Thermal magnetization of the spin-½ transverse-field Ising ferromagnet on the alternating chain at T = 3

The infinite alternating chain has sites A and B in each cell (x). With a bare letter meaning cell 0, the bonds of type 1 are the translates of A–B; those of type 2 are the translates of A–B(−1). Each site has Pauli matrices X, Y, Z, and H is the sum of −XᵢXⱼ over bonds of type 1, −2 XᵢXⱼ over bonds of type 2 and −2 Zᵢ over sites. Bound ⟨Z₁⟩, where spin 1 is on A, in any equilibrium state at temperature T = 3 that has all of H's symmetries.

Bounds are rounded outwards (lower ones down, upper ones up), unless marked "about". Gaps come from the printed numbers.

In equilibrium no local operator a can lower the free energy, which gives the energy–entropy balance ⟨a†[H,a]⟩/T ≥ ⟨a†a⟩ ln(⟨a†a⟩/⟨aa†⟩). The right side is convex, and so at least its tangent (1 + t)⟨a†a⟩ − c⟨aa†⟩ whenever c ≥ eᵗ.

Number the nearby sites 2 = B(−1), 3 = B, 4 = A(−1). Then [H, X₁] = −4iY₁ and [H, Z₁] = 2iY₁X₃ + 4iY₁X₂, and so on. Symmetry, with complex conjugation, reduces the averages needed below to m₁ = ⟨Z₁⟩, m₂ = ⟨X₁X₂⟩, m₃ = ⟨Y₁Y₂⟩, m₄ = ⟨Z₁Z₂⟩, m₅ = ⟨X₁X₃⟩, m₆ = ⟨Z₁X₂X₃⟩ and m₇ = ⟨X₁Z₂X₃⟩. Each inequality is scaled to whole numbers.

For a lower bound:
a = X₂ + X₁ + X₁Z₂ + iY₁Z₂ has ⟨a†a⟩ = 4 + 2m₂ + 2m₃ − 2m₄, ⟨aa†⟩ = 4 + 4m₁ + 2m₂ − 2m₃ + 2m₄ and ⟨a†[H,a]⟩ = −8 + 4m₁ − 4m₃ + 8m₄ + 6m₅ − 2m₆ − 4m₇, and with t = −1/8, c = 23/26 gives −410 + 760m₁ + 3m₂ − 757m₃ + 965m₄ + 312m₅ − 104m₆ − 208m₇ ≥ 0.
a = X₂ + iY₂ − X₁ − iY₁ has ⟨a†a⟩ = 4 − 4m₁ − 2m₂ − 2m₃, ⟨aa†⟩ = 4 + 4m₁ − 2m₂ − 2m₃ and ⟨a†[H,a]⟩ = −16 + 8m₁ + 16m₂ + 8m₃ + 8m₄ + 4m₅ − 4m₆, and with t = −1/2, c = 5/8 gives −58 + 86m₁ + 61m₂ + 29m₃ + 32m₄ + 16m₅ − 16m₆ ≥ 0.
a = X₁X₂ + iX₁Y₂ + iY₁X₂ − Y₁Y₂ has ⟨a†a⟩ = 4 − 8m₁ + 4m₄, ⟨aa†⟩ = 4 + 8m₁ + 4m₄ and ⟨a†[H,a]⟩ = −32 + 64m₁ + 8m₂ − 8m₃ − 32m₄ + 8m₅ − 8m₇, and with t = −1, c = 3/8 gives −55 + 146m₁ + 16m₂ − 16m₃ − 55m₄ + 16m₅ − 16m₇ ≥ 0.
The positive operator (1 − Z₂)(1 − X₁X₃) gives 1 − m₁ − m₅ + m₇ ≥ 0.
Stationarity, ⟨[H, X₁Y₂]⟩ = 0, gives 2m₁ − 2m₂ + 2m₃ + m₆ = 0.
Added with weights 1, 8, 22, 547, 421, these make −1537 + 4955m₁ + m₂ − 35m₃ + 11m₄ + 245m₅ + 189m₆ − 13m₇ ≥ 0. As no m exceeds 1 in size, m₁ ≥ 1043/4955, about 0.210.

For an upper bound:
a = X₂ − iY₂ has ⟨a†a⟩ = 2 + 2m₁, ⟨aa†⟩ = 2 − 2m₁ and ⟨a†[H,a]⟩ = 8 + 8m₁ + 4m₂ + 2m₅, and with t = 2, c = 15/2 gives 35 − 55m₁ + 4m₂ + 2m₅ ≥ 0.
As no m exceeds 1 in size, m₁ ≤ 41/55, about 0.745.

Imposing this for every a on k connected sites, at 12 equally spaced t up to ±2.2, with stationarity and positive density matrices on k + 1 sites, is a semidefinite program. Gaps are relative to a 14-site cluster's uncertified 0.52.
k | shapes of k sites | unknown averages | m₁ ≥ | m₁ ≤ | gap | time
1 | 1 | 7 | 0.258 | 0.699 | 85% | 0.08 s
2 | 2 | 17 | 0.410 | 0.573 | 31% | 0.2 s
3 | 1 | 67 | 0.460 | 0.546 | 17% | 1 s

At k = 3, the range is [−0.886, 0.886] without the balance inequalities, [0.460, 0.886] with only the negative t, [0.333, 0.546] with only the positive t, and [0.459, 0.562] with four t up to ±1.8. Leaving out stationarity gives [0.433, 0.570]. At other temperatures, with the t spaced to suit, it is [0.159, 0.167] at T = 12, [0.291, 0.321] at T = 6, [0.590, 0.754] at T = 3/2 and [0.653, 0.858] at T = 3/4.